Eight spin-½ bosons on Haldane's sphere at 2l = 9 with gate-screened repulsion, total spin 0

N = 8 spin-½ bosons share the 10 orbitals of one Landau level on a sphere, a finite shell with l = 9/2. That is one flux quantum below the value 2l = (3/2) N − 2 of Halperin's singlet ν = 2/3 state. With n_m the number of pairs of angular momentum 2l − m (spin triplets for even m, singlets otherwise), and Haldane's pseudopotentials V_m as coefficients,
H = 0.8777 n₀ + 0.404 n₁ + 0.2905 n₂ + 0.2367 n₃ + 0.2053 n₄ + 0.1853 n₅ + 0.172 n₆ + 0.1633 n₇ + 0.1579 n₈ + 0.1554 n₉.
These are the rounded values for 1/r − 1/√(r² + 100) (in units of e²/εℓ) in the n = 0 Landau level, with r the chord in magnetic lengths ℓ and radius √(9/2). There is no neutralizing background. Bound the lowest energy E with total spin S = 0.

Bounds are rounded outwards (lower ones down, upper ones up), and the certificate's constant down. Gaps come from the printed numbers, and the shares of the excess are rounded to sum to 100%.

The 10 numbers n_m ≥ 0 sum to 28, of which S(S + 1)/2 + 3N(N − 2)/8 = 18 are triplets. Spread evenly over the pair states they give 10.97, the mean energy of all 70,785 states with S = S_z = 0. The best S = 0 vector in 21,773 occupation states (5 s) gives E ≤ 7.97. Gaps to the upper bound are given as shares of the 3.00 gained below that mean.

Minimizing ⟨H⟩ over mean n_m, under conditions that every state obeys, bounds E from below. The rank-k density multipole has the square G_k = 8 + 2 Σ R_k(m) n_m ≥ 0, where the 6j symbol in R_k(m) = 10(−1)^m{9/2 9/2 9−m; 9/2 9/2 k} makes it a polynomial in x = (9 − m)(10 − m)/49.5 − 1: R₁ = x, R₂ = (99 x² + 2 x − 33)/64. The spin density gives G′_k = 24 + 2 (Σ_triplet − 3 Σ_singlet) R_k n_m ≥ 0.
With G₁ alone, the minimum 6.80 has n₂ = 114/13, n₃ = 10 and n₄ = 120/13, where R₁ ≈ 0.131, −0.152, −0.394 and G₁ = 0.
With G₁ and G₂ alone, the minimum 7.21 has n₁ = 0.8, n₂ = 18, n₃ = 102/35 and n₉ = 44/7, where R₂ ≈ −0.182, −0.485, −0.485, 1.000 and G₁ = G₂ = 0.
With G₁, …, G₃ alone, the minimum 7.41 has n₁ ≈ 4.61, n₂ ≈ 12.57, n₅ ≈ 3.87, n₆ ≈ 5.43 and n₇ ≈ 1.51, where R₃ ≈ −0.490, −0.261, 0.404, 0.092, −0.348 and G₁ = G₂ = G₃ = 0.
Each row gives the bound, and the multipole that its minimum violates most (relative to its constant term), both from unrounded n_m.
conditions | E ≥ | gap | worst multipole | time
G_k, k ≤ 1 | 6.80 | 39% | G₂ = −16 | <1 ms
G_k, k ≤ 2 | 7.21 | 25% | G₃ = −14 | 1 ms
G_k, k ≤ 3 | 7.41 | 19% | all ≥ 0 | 1 ms
all G_k, G′_k | 7.41 | 19% | all ≥ 0 | 5 ms
Onsager's choice, subtracting the potential's own multipole expansion, gives 7.06 (gap 30%).

A rounded certificate for the full linear program subtracts
0.13 G₁ + 0.06 G₂ + 0.017 G₃ − 0.001 (triplets − 18)
from H, leaving the constant −1.6740 and pair energies ≥ 0.3242. So E ≥ 28·0.3242 − 1.6740 ≥ 7.40. The best trial state's excess of 0.57 over that sits, by unrounded values, in n₀ (57%), G₂ (24%), G₃ (12%) and n₄ (3%), with the other 4% in smaller terms. The unrounded certificate, which isn't printed, proves the stronger 7.41.

In all, 7.41 ≤ E ≤ 7.97, with the lower bound from the unrounded certificate.

The mean n_m at each optimum, and the structure factor from all the unrounded n_m (uncertified):
m | x | spread evenly | linear program | best trial
0 | 0.82 | 6.22 | 0 | 1.20
1 | 0.45 | 3.78 | 4.61 | 5.15
2 | 0.13 | 4.91 | 12.57 | 6.74
3 | −0.15 | 2.89 | 0 | 2.39
4 | −0.39 | 3.60 | 0 | 5.49
5 | −0.60 | 2.00 | 3.87 | 0.81
6 | −0.76 | 2.29 | 5.43 | 3.50
7 | −0.88 | 1.11 | 1.51 | 1.14
8 | −0.96 | 0.98 | 0 | 1.08
9 | −1.00 | 0.22 | 0 | 0.51
G_k/8 for k = 1, …, 9, linear program: 0, 0, 0, 0.37, 2.84, 1.74, 0.89, 1.24, 1.08.
Best trial: 0.00, 0.29, 0.48, 0.97, 1.08, 1.23, 1.35, 1.60, 1.22.

The same conditions, spin by spin:
S | E ≥ | E ≤
0 | 7.41 | 7.97
1 | 7.41 | 7.93
2 | 7.41 | 8.10
3 | 7.45 | 8.26
4 | 7.74 | 8.37
No spin is excluded for the ground state. A Zeeman term −B S_z forces S = 4 when B > 0.92.